Pairing of 15 active electrons in levels of a periodic 4×6 tight-binding lattice: quasi-spin bounds

Above three frozen levels, the model keeps three levels at ε = 0, 1, 2 (in model units), with room for 6, 2, 6 time-reversed pairs. Of the 15 electrons, one in level 3 stays unpaired (seniority 1), and its fixed energy 2 is left out. With p_j pairs in level j, and S₊ = Σ S_j₊ creating a pair in any state,
H = 2 p₂ + 4 p₃ − G S₊S₋, G = 0.08.
Bound the lowest energy E in this sector.

Bounds are rounded outwards (lower ones down, upper ones up), and the terms that go into them to the safe side. Gaps come from the printed numbers, unless stated otherwise.

Blocking leaves Ω = 6, 2, 5 places for 7 pairs. The levels are quasi-spins 3, 1, 5/2, with S_j₊S_j₋ = p_j(Ω_j − p_j + 1). The Fermi sea p = (6, 1, 0) gives E ≤ 2 − 0.08·(6·1 + 1·2) = 1.36. The total quasi-spin is ≤ 13/2, so its Casimir gives S₊S₋ ≤ 7·7 = 49 and E ≥ 2 − 0.08·49 = −1.92. The state φ that attains 49 fills each level to 7/13, and has energy (7/13)·24 − 3.92 ≤ 9.0031.

Cauchy–Schwarz. Here the hole ordering S₊S₋ = S₋S₊ + 1 does better. With weights w = 0.19, 0.3, 0.51 of sum 1, S₋S₊ ≤ Σ S_j₋S_j₊/w_j, so H ≥ Σ f_j(p_j) − 0.08 with convex f_j:
f₁ = −(0.08/0.19)(p + 1)(6 − p), increments −1.6842, −0.8421, 0, 0.8421, 1.6842, 2.5263
f₂ = 2 p − (0.08/0.3)(p + 1)(2 − p), increments 2.0000, 2.5333
f₃ = 4 p − (0.08/0.51)(p + 1)(5 − p), increments 3.5294, 3.8431, 4.1569, 4.4706, 4.7843
The 7 smallest increments end at 2.5263 (next: 2.5333) and give p = (6, 1, 0), so E ≥ 0 + 1.46666 − 0.78432 − 0.08 ≥ 0.6023.

Barta. No off-diagonal element of H is positive, so E is at least the least local energy Hψ/ψ of any ψ > 0. With the amplitude Π x_j^p_j on each placement of the 7 pairs, Hψ/ψ = Σ 2ε_j p_j − G[7 + (Σ p_j/x_j)(Σ (Ω_j − p_j) x_j)]. For x = 1, 0.37, 0.12, the five lowest of the 17 fillings p and the highest are
(6, 1, 0): 2 − 0.08·(7 + 8.70271·0.97) ≥ 0.7646
(0, 2, 5): 24 − 0.08·(7 + 47.07208·6) ≥ 0.8454
(1, 1, 5): 22 − 0.08·(7 + 45.36937·5.37) ≥ 1.9493
(6, 0, 1): 4 − 0.08·(7 + 14.33334·1.22) ≥ 2.0410
(5, 2, 0): 4 − 0.08·(7 + 10.40541·1.6) ≥ 2.1081
(3, 2, 2): 12 − 0.08·(7 + 25.07208·3.36) ≥ 4.7006
So E ≥ 0.7646.

Two-level pieces. Write H as a sum of two pieces, each with one step of the spectrum and a share of G, so that E is at least the sum of their minima. With q pairs above level k, a piece is tridiagonal in q, for two quasi-spins that Perron–Frobenius makes maximal.
k | piece | quasi-spins | q | lowest ≥
1 | 2 q − 0.0432 S₊S₋ | 3, 7/2 | 1 to 7 | 1.35506
2 | 2 q − 0.0368 S₊S₋ | 4, 5/2 | 0 to 5 | −0.57198
Piece 1 has diagonal (1.4384, 3.0496, 4.8336, 6.7904, 8.92, 11.2224, 13.6976) and off-diagonal −0.0432·(√72, √150, √192, √180, √120, √42). Shifted by −1.35506, its pivots are 0.0833, 0.0822, 0.0746, 0.629, 7.03, 9.84, 12 > 0.
Piece 2 has diagonal (−0.5152, 1.1536, 2.9696, 4.9328, 7.0432, 9.3008) and off-diagonal −0.0368·(√70, 12, √180, √160, √90). Shifted by 0.57198, its pivots are 0.0568, 0.0560, 0.0614, 1.53, 7.47, 9.9 > 0.
Summing both, E ≥ 0.7830.

Pair vibrations (RPA). Close the lowest level, with six pairs and energy 0. Let b = S_j₋/√Ω_j above and S_j₊/√Ω_j below. Then b†b is at most the number of excitations and [b, b†] ≤ 1, so Bogoliubov's sum of squares for true bosons, if stable, still bounds H from below. The modes solve
6/z + 2/(2 − z) + 5/(4 − z) = 1/0.08.
At z = 1.70603 the left side is at most 3.51694 + 6.80342 + 2.17963 < 1/0.08, so this chemical potential is stable, and the root below that is ≤ 0.62762. Its shift from the closed level gives the zero-point energy, and the extra pair counts at the chemical potential, so E ≥ 0 + 1.70603 − (0.62762 − 0) ≥ 1.0784.

The projected BCS state (S₁₊ + 0.14 S₂₊ + 0.019 S₃₊)⁷|blocked⟩/7! has a squared norm of about 0.0438, the t⁷ coefficient of (1 + t)⁶ (1 + 0.0196 t)² (1 + 0.000361 t)⁵. It has ⟨p⟩ ≈ 5.94, 1.01, 0.0516 and, from unrounded values, Σ 2ε_j⟨p_j⟩ ≤ 2.229324 and ⟨S₊S₋⟩ ≥ 12.570954, so E ≤ 2.229324 − 0.08·12.570954 ≤ 1.22365. Barta's least and greatest local energies Hψ/ψ for a converged ψ > 0 (17 components, 20 ms) give 1.19616 ≤ E ≤ 1.19617, with ⟨p⟩ ≈ 5.94, 1.01, 0.0524. That upper bound is a gain of 0.16383 on the sea, of which this projected state misses 17%.

The column G = 0.08 gives the gap from each lower bound above to 1.19617, as a share of that gain. The other two use their own gains, and retuned, unrounded bounds.
method | G = 0.02 | G = 0.08 | G = 0.32 | time
Casimir | 10189% | 1902% | 162% | <1 ms
Cauchy–Schwarz | 1689% | 362% | 63% | 60 ms
Barta | 589% | 263% | 25% | 30 ms
two-level pieces | 1337% | 252% | 8.9% | 10 ms
bosons | 37% | 72% | 92% | 20 ms